Order of two Bloch levels at k = (0, 1, 0) in a base-centred monoclinic lattice with space group Cc

A particle in the infinite continuum has H = −∇² + V, with

V = 0.8 C₁ − C₂ − 0.8 C₃
C₁ = cos x cos y
C₂ = sin(x − z) sin y
C₃ = cos(x + z) sin y

The coordinates are the phases bᵢ·r of the conventional cell's reciprocal basis, so ∇² = ∂x² + 0.5∂x∂z + 0.75∂y² + 2∂z², with energies in units of ħ²b₁²/2m. Reciprocal vectors G = (h, j, l) have integer entries with h + j even, and |G|² = h² + 0.5hl + 0.75j² + 2l².

At Bloch vector k = (0, 1, 0), sector A is even under (x, y, z) → (x, −y, z + π). Sector B is odd under (x, −y, z + π). Bound their lowest levels, E_A and E_B, and Δ = E_B − E_A.

Bounds are rounded outwards (lower ones down, upper ones up). Percentages, and bounds on Δ for this V, come from the printed numbers.

Term by term V ≥ −(0.8×1 + 1×1 + 0.8×1) = −2.6, and subdividing the cell proves V ≥ v = −1.9.

Sector A has symmetrized waves of kinetic energy 0.75, 1, 1, …, of which ten are needed.

function | kinetic energy t | mean square
f₁ = cos y | 0.75 | 1/2
f₂ = cos x | 1 | 1/2
f₃ = sin y sin z | 2.75 | 1/4
f₄ = sin y cos z | 2.75 | 1/4
f₅ = cos x cos 2y | 4 | 1/4
f₆ = cos 2x cos y | 4.75 | 1/4
f₇ = sin(x − z) sin 2y | 5.5 | 1/4
f₈ = sin(2x − z) sin y | 5.75 | 1/4
f₉ = cos(x + z) sin 2y | 6.5 | 1/4
f₁₀ = cos(2x + z) sin y | 7.75 | 1/4

C₁f₁ = (1/2) f₂ + (1/2) f₅
C₂f₁ = (1/2) f₇
C₃f₁ = (1/2) f₉
Vf₁ = 0.4 f₂ + 0.4 f₅ − 0.5 f₇ − 0.4 f₉
C₁f₂ = (1/2) f₁ + (1/2) f₆
C₂f₂ = −(1/2) f₃ + (1/2) f₈
C₃f₂ = (1/2) f₄ + (1/2) f₁₀
Vf₂ = 0.4 f₁ + 0.5 f₃ − 0.4 f₄ + 0.4 f₆ − 0.5 f₈ − 0.4 f₁₀

So f₁ has energy θ = 0.75, and squared couplings (after normalization) w₂ = 0.4² = 0.16, w₅ = 0.4²/2 = 0.08, w₇ = 0.5²/2 = 0.125 and w₉ = 0.4²/2 = 0.08. Orthogonal to f₁ and f₂, H ≥ t + v ≥ 1 − 1.9 = −0.9. So E = −0.91 is a lower bound if the Schur complement of H − E on f₁ and f₂ is nonnegative. Each other function lowers that by at most the product of its couplings over t + v − E, which leaves 1/2 × [[a, b], [b, c]], with
a = 1.66 − 0.08/3.01 − 0.125/4.51 − 0.08/5.51 ≥ 1.591
c = 1.91 − 0.205/1.76 − 0.08/3.76 − 0.125/4.76 − 0.08/6.76 ≥ 1.734
b = 0.4
As a > 0 and ac ≥ b², E_A ≥ −0.91. From above, f₁ + u f₂ has energy (0.75 + 0.8 u + u²)/(1 + u²), and u = −0.74 gives E_A ≤ 0.46.

Sector B starts at t = 0.75, 2.5, 2.5, …, of which eleven are needed.

function | t | mean square
g₁ = sin y | 0.75 | 1/2
g₂ = sin(x − z) | 2.5 | 1/2
g₃ = cos y sin z | 2.75 | 1/4
g₄ = cos(x + z) | 3.5 | 1/2
g₅ = cos x sin 2y | 4 | 1/4
g₆ = sin 2x sin y | 4.75 | 1/4
g₇ = sin(x − z) cos 2y | 5.5 | 1/4
g₈ = sin(2x − z) cos y | 5.75 | 1/4
g₉ = cos(x + z) cos 2y | 6.5 | 1/4
g₁₀ = sin y sin 2z | 8.75 | 1/4
g₁₁ = cos(2x − 2z) sin y | 10.75 | 1/4

C₁g₁ = (1/2) g₅
C₂g₁ = (1/2) g₂ − (1/2) g₇
C₃g₁ = (1/2) g₄ − (1/2) g₉
Vg₁ = −0.5 g₂ − 0.4 g₄ + 0.4 g₅ + 0.5 g₇ + 0.4 g₉
C₁g₂ = −(1/2) g₃ + (1/2) g₈
C₂g₂ = (1/2) g₁ − (1/2) g₁₁
C₃g₂ = (1/2) g₆ − (1/2) g₁₀
Vg₂ = −0.5 g₁ − 0.4 g₃ − 0.4 g₆ + 0.4 g₈ + 0.4 g₁₀ + 0.5 g₁₁

Here θ = 0.75, and w₂ = 0.5² = 0.25, w₄ = 0.4² = 0.16, w₅ = 0.4²/2 = 0.08, w₇ = 0.5²/2 = 0.125 and w₉ = 0.4²/2 = 0.08. Keeping g₁ and g₂, with E = 0.38 below 2.5 − 1.9:
a = 0.37 − 0.16/1.22 − 0.08/1.72 − 0.125/3.22 − 0.08/4.22 ≥ 0.1345
c = 2.12 − 0.08/0.47 − 0.08/2.47 − 0.08/3.47 − 0.08/6.47 − 0.125/8.47 ≥ 1.8672
b = −0.5
As a > 0 and ac ≥ b², E_B ≥ 0.38. From above, g₁ + u g₂ has energy (0.75 − u + 2.5 u²)/(1 + u²), and u = 0.27 gives E_B ≤ 0.618.

So far −0.08 ≤ Δ ≤ 1.528, which leaves the order open. Now let P project on a sector's n functions of least kinetic energy, listed above or not. Ritz's upper bound ignores the rest. Schur's lower bound keeps the couplings to them, but lowers V to −1.9 among them. Aronszajn's lowers W = V + 1.9 ≥ 0 to WP(PWP)⁻¹PW, and also bounds the second level, which Temple's inequality needs.

sector | n | Ritz (upper) | Schur | Aronszajn | Temple | (upper − best lower)/splitting | time
A | 1 | 0.75 | −1.00 | −0.92 | no bound | 1226% | 2 ms
A | 3 | 0.46 | 0.14 | 0.22 | −2.54 | 176% | 2 ms
A | 7 | 0.409 | 0.336 | 0.340 | −0.261 | 51% | 3 ms
A | 16 | 0.3651 | 0.3576 | 0.3578 | 0.2681 | 5.4% | 3 ms
A | 36 | 0.35956 | 0.35924 | 0.35925 | 0.35171 | 0.23% | 5 ms
A | 85 | 0.3592868 | 0.3592848 | 0.3592848 | 0.3592012 | 0.0015% | 12 ms
B | 1 | 0.75 | 0.07 | 0.18 | no bound | 418% | 3 ms
B | 3 | 0.62 | 0.38 | 0.40 | −1.35 | 162% | 2 ms
B | 7 | 0.57 | 0.45 | 0.46 | 0.33 | 81% | 2 ms
B | 17 | 0.5003 | 0.4942 | 0.4946 | 0.4756 | 4.2% | 3 ms
B | 40 | 0.49582 | 0.49545 | 0.49546 | 0.49320 | 0.26% | 5 ms
B | 89 | 0.4955066 | 0.4955036 | 0.4955037 | 0.4954709 | 0.0021% | 14 ms
B | 196 | 0.49550391 | 0.49550389 | 0.49550389 | 0.49550385 | 1.5×10⁻⁵% | 51 ms

Hence 0.13621709 ≤ Δ ≤ 0.13621911, and A is lower. Among all the levels at this k (uncertified), E_A is band 1 and E_B is band 2.

First-order perturbation theory gives Δ = 0, missing the splitting. Second order gives 0.75 − 0.16/0.25 − 0.08/3.25 − 0.125/4.75 − 0.08/5.75 ≈ 0.045 for A, which is provably too low, by about 231% of |Δ|. For B it gives 0.75 − 0.25/1.75 − 0.16/2.75 − 0.08/3.25 − 0.125/4.75 − 0.08/5.75 ≈ 0.484, which is provably too low, by about 8.4% of |Δ|.

With λV in place of V, the two unrounded second-order sums predict Δ ≈ 0.439 λ².

λ | predicted | certified Δ
−1 | 0.439 | [0.136, 0.137]
0.25 | 0.0274 | [0.0231, 0.0232]
0.5 | 0.110 | [0.0666, 0.0667]
1 | 0.439 | [0.136, 0.137]
2 | 1.76 | [0.173, 0.174]
4 | 7.02 | [0.118, 0.119]